Dicke model of 5 qubits with a direct dipole coupling

N = 5 qubits with Pauli matrices X, Y, Z couple to an untruncated mode through q = a + a† and y = ΣXᵢ/√N. In units of a's quantum,
H = a†a + ΣZᵢ + 0.6qy − 0.1y².
Enclose the ground energy E over all spin sectors, and ⟨q²⟩.

Bounds and percentage ranges are rounded outwards (lower ends down, upper ends up), and product states' energies are rounded up. Gaps and percentage errors come from the printed numbers.

With |A|² = A†A, a†a = |a − a†|²/4 + q²/4 − 1/2, so the commuting coordinates x = (q, y) have the potential xᵀKx/4, with K = [1, 1.2; 1.2, −0.4]. The qubits' splitting is Δ = 2. If their total spin were an oscillator (Holstein–Primakoff), the squared frequencies would be the eigenvalues of diag(1, 2)(K + diag(0, 2)), so z² − 4.2z + 0.32 = 0 and z ≈ 0.0776, 4.12. The unrounded roots estimate E as (Σ√z − 3)/2 − 5 ≈ −5.346. A product state with ⟨X⟩ = 0, and each mode in its best Gaussian state, gives E ≤ −5.100. Ritz's method on 486 permutation-symmetric states about it gives E ≤ −5.288, a gain of C ≈ 0.188.

From below, subtract |A|²/4 for one operator A on each mode and each qubit, as if the ground state were a Gaussian in x.
For a: A = (a − a†) + 0.75q + 0.5y. Its commutator leaves (0.75 − 1)/2 = −0.125.
For a qubit: A = −icY + 1.51(X − y/√5) + (0.65q + 1.27y)/√5. Its own X has the weight 1.51 + (1.27 − 1.51)/5 = 1.462, so c = 2/1.462 ≈ 1.3680 makes the commutator supply Z. In the sum over the group, Σ(X − y/√N)² = N − y² and its cross terms cancel, so the group costs 5(c² + 1.51²)/4 ≤ 5.19.
Let W's rows be the linear forms in x that end each A. What is left of K is
K + diag(0, 1.51²) − WᵀW = [0.015, −0.0005; −0.0005, 0.0172].
That is positive semidefinite, with the nonzero pivots 0.015, 0.017, so E ≥ −0.125 − 5.19 = −5.315.

With more digits, and with parts of W left out:
restriction | lower bound | gap/C | time
no x in the mode's A (adiabatic) | −5.605 | 1.7 | 20 ms
W diagonal | −5.987 | 3.7 | 30 ms
no q in the qubits' A | −5.579 | 1.5 | 20 ms
no y in the mode's A | −5.385 | 0.52 | 20 ms
no restriction | −5.300 | 0.064 | 20 ms
The oscillator estimate is too low by 24% to 31% of C.

Re-optimized squares give H + 0.05q² ≥ −5.216 and H − 0.05q² ≥ −5.427. Subtracting E ≤ −5.288 and dividing shows 1.44 ≤ ⟨q²⟩ ≤ 2.78 in the ground state, where a's vacuum has 1.

With one thing changed, and C taken afresh in each row:
change | product state's ⟨X⟩ | its energy | oscillator estimate | E | gap/C
mode–qubit couplings × 0.25 | 0 | −5.100000 | −5.114754 | [−5.113028, −5.113002] | 0.0020
× 0.5 | 0 | −5.10000 | −5.14449 | [−5.14109, −5.14082] | 0.0066
× 0.75 | 0 | −5.1000 | −5.2044 | [−5.1955, −5.1937] | 0.019
× 1.5 | 0.827 | −5.954 | unstable | [−6.255, −6.042] | 2.4
× 2 | 0.944 | −8.522 | unstable | [−8.764, −8.547] | 8.7
each N × 4 | 0 | −20.1000 | −20.3455 | [−20.3288, −20.3212] | 0.034
each N × 20 | 0 | −100.1000 | −100.3455 | [−100.3416, −100.3387] | 0.012